Matching powers in a factorization for a cosine potential between two walls

(a) A particle on 0 < θ < π, with ψ = 0 at both ends, has H = −d²/dθ² + V with V = −2 − (3/4) cos θ − (17/8) cos 2θ − (1/4) cos 3θ − (1/8) cos 4θ (ħ²/2m = 1). E₀ is its lowest energy. Choose the factorization so as to cancel as much of V as possible. Does it give E₀ exactly?
(b) As in (a), with V = −2 − (1/4) cos θ − (17/8) cos 2θ − (1/4) cos 3θ − (1/8) cos 4θ.

Bounds are rounded outwards (lower ones down, upper ones up). Gaps and percentages come from the rounded numbers as printed.

(a) Writing ψ = f(θ) sin θ turns H into −∇² + V on f, where ∇²f = f″ + 2f′ cot θ, with weight sin²θ, and V gains the constant 1. With c = cos θ ∈ [−1, 1] and the constant 1 included, V = −c⁴ − c³ − 13c²/4 + 1.

For real W(θ), integrating ‖f′ + Wf‖² by parts gives H = A†A + U, with A = d/dθ + W and U = V + div W − W², where div W = W′ + 2W cot θ. As A†A ≥ 0, E₀ ≥ inf U, and a number lies under U if the difference can be written with no negative term. Take W = (ac + b) sin θ, and cancel the coefficients in U of
  c⁴: a² − 1 = 0, take a = 1
  c³: 2ab − 1 = 2b − 1 = 0, so b = 1/2

With W = (c + 1/2) sin θ,
  div W = 4c² + 3c/2 − 1 and W² = −c⁴ − c³ + 3c²/4 + c + 1/4
  U = c/2 − 1/4
  U + 3/4 = c/2 + 1/2 = (1/2)(c + 1) ≥ 0
so E₀ ≥ −3/4 = −0.75, though not with equality, as U isn't constant.

It pays to cancel less. For W = (4c/3) sin θ,
  div W = 16c²/3 − 4/3 and W² = 16c²/9 − 16c⁴/9
  U = 7c⁴/9 − c³ + 11c²/36 − 1/3
  U + 3/8 = 7c⁴/9 − c³ + 11c²/36 + 1/24 = (7/9)c²(c − 9/14)² + (1/63)(c + 1)(1 − c) + 13/504 ≥ 0
so E₀ ≥ −3/8 = −0.375.

Upper bound. The mean energy of any trial state is at least E₀. Take f = 1 + c/2, so that f′ = −(1/2) sin θ. Averaging over the normalized measure, ⟨cⁿ⁺²⟩/⟨cⁿ⟩ = (n + 1)/(n + 4) and odd moments vanish, so ⟨c²⟩ = 1/4, ⟨c⁴⟩ = 1/8 and ⟨c⁶⟩ = 5/64. Then
  norm = ⟨c²/4 + c + 1⟩ = 1/16 + 1 = 17/16
  kinetic = ⟨−c²/4 + 1/4⟩ = −1/16 + 1/4 = 3/16
  potential = ⟨−c⁶/4 − 5c⁵/4 − 45c⁴/16 − 17c³/4 − 3c² + c + 1⟩ = −5/256 − 45/128 − 3/4 + 1 = −31/256
and E₀ ≤ (3/16 − 31/256)/(17/16) = 1/16 < 0.063.

A more flexible state does better. Take f = 1 + c/3 + 2c²/3, so that f′ = (−4c/3 − 1/3) sin θ. With ⟨c⁸⟩ = 7/128 as well,
  norm = ⟨4c⁴/9 + 4c³/9 + 13c²/9 + 2c/3 + 1⟩ = 1/18 + 13/36 + 1 = 17/12
  kinetic = ⟨−16c⁴/9 − 8c³/9 + 5c²/3 + 8c/9 + 1/9⟩ = −2/9 + 5/12 + 1/9 = 11/36
  potential = ⟨−4c⁸/9 − 8c⁷/9 − 10c⁶/3 − 32c⁵/9 − 71c⁴/12 − 49c³/18 − 65c²/36 + 2c/3 + 1⟩ = −7/288 − 25/96 − 71/96 − 65/144 + 1 = −137/288
and E₀ ≤ (11/36 − 137/288)/(17/12) = −49/408 < −0.120.

So −0.375 ≤ E₀ ≤ −0.120, a gap of 5.0% of the zero-point energy (5.12). Numerically (uncertified) E₀ ≈ −0.1306. On the same scale the lower bounds −0.750 and −0.375 miss it by 12% and 4.8%, and the upper bounds 0.063 and −0.120 by 3.8% and 0.21%.

(b) With c = cos θ ∈ [−1, 1] and the constant 1 included, V = −c⁴ − c³ − 13c²/4 + c/2 + 1.

Take W = (ac + b) sin θ, and cancel the coefficients in U of
  c⁴: a² − 1 = 0, take a = 1
  c³: 2ab − 1 = 2b − 1 = 0, so b = 1/2

With W = (c + 1/2) sin θ,
  div W = 4c² + 3c/2 − 1 and W² = −c⁴ − c³ + 3c²/4 + c + 1/4
  U = c − 1/4
  U + 5/4 = c + 1 ≥ 0
so E₀ ≥ −5/4 = −1.25, though not with equality, as U isn't constant.

It pays to cancel less. For W = (5c/4) sin θ,
  div W = 5c² − 5/4 and W² = 25c²/16 − 25c⁴/16
  U = 9c⁴/16 − c³ + 3c²/16 + c/2 − 1/4
  U + 3/8 = 9c⁴/16 − c³ + 3c²/16 + c/2 + 1/8 = (9/16)(c² − 8c/9 − 1/3)² + (17/144)(c + 12/17)² + 1/272 ≥ 0
so E₀ ≥ −3/8 = −0.375.

Upper bound. Take f = 1 − c/3, so that f′ = (1/3) sin θ. Averaging over the normalized measure, ⟨cⁿ⁺²⟩/⟨cⁿ⟩ = (n + 1)/(n + 4) and odd moments vanish, so ⟨c²⟩ = 1/4, ⟨c⁴⟩ = 1/8 and ⟨c⁶⟩ = 5/64. Then
  norm = ⟨c²/9 − 2c/3 + 1⟩ = 1/36 + 1 = 37/36
  kinetic = ⟨−c²/9 + 1/9⟩ = −1/36 + 1/9 = 1/12
  potential = ⟨−c⁶/9 + 5c⁵/9 − 25c⁴/36 + 11c³/9 − 125c²/36 − c/6 + 1⟩ = −5/576 − 25/288 − 125/144 + 1 = 7/192
and E₀ ≤ (1/12 + 7/192)/(37/36) = 69/592 < 0.1166.

A more flexible state does better. Take f = 1 + 2c²/3, so that f′ = −(4c/3) sin θ. With ⟨c⁸⟩ = 7/128 as well,
  norm = ⟨4c⁴/9 + 4c²/3 + 1⟩ = 1/18 + 1/3 + 1 = 25/18
  kinetic = ⟨−16c⁴/9 + 16c²/9⟩ = −2/9 + 4/9 = 2/9
  potential = ⟨−4c⁸/9 − 4c⁷/9 − 25c⁶/9 − 10c⁵/9 − 44c⁴/9 − c³/3 − 23c²/12 + c/2 + 1⟩ = −7/288 − 125/576 − 11/18 − 23/48 + 1 = −191/576
and E₀ ≤ (2/9 − 191/576)/(25/18) = −63/800 < −0.0787.

So −0.3750 ≤ E₀ ≤ −0.0787, a gap of 6.3% of the zero-point energy (4.67). Numerically (uncertified) E₀ ≈ −0.08261. On the same scale the lower bounds −1.2500 and −0.3750 miss it by 25% and 6.3%, and the upper bounds 0.1166 and −0.0787 by 4.3% and 0.084%.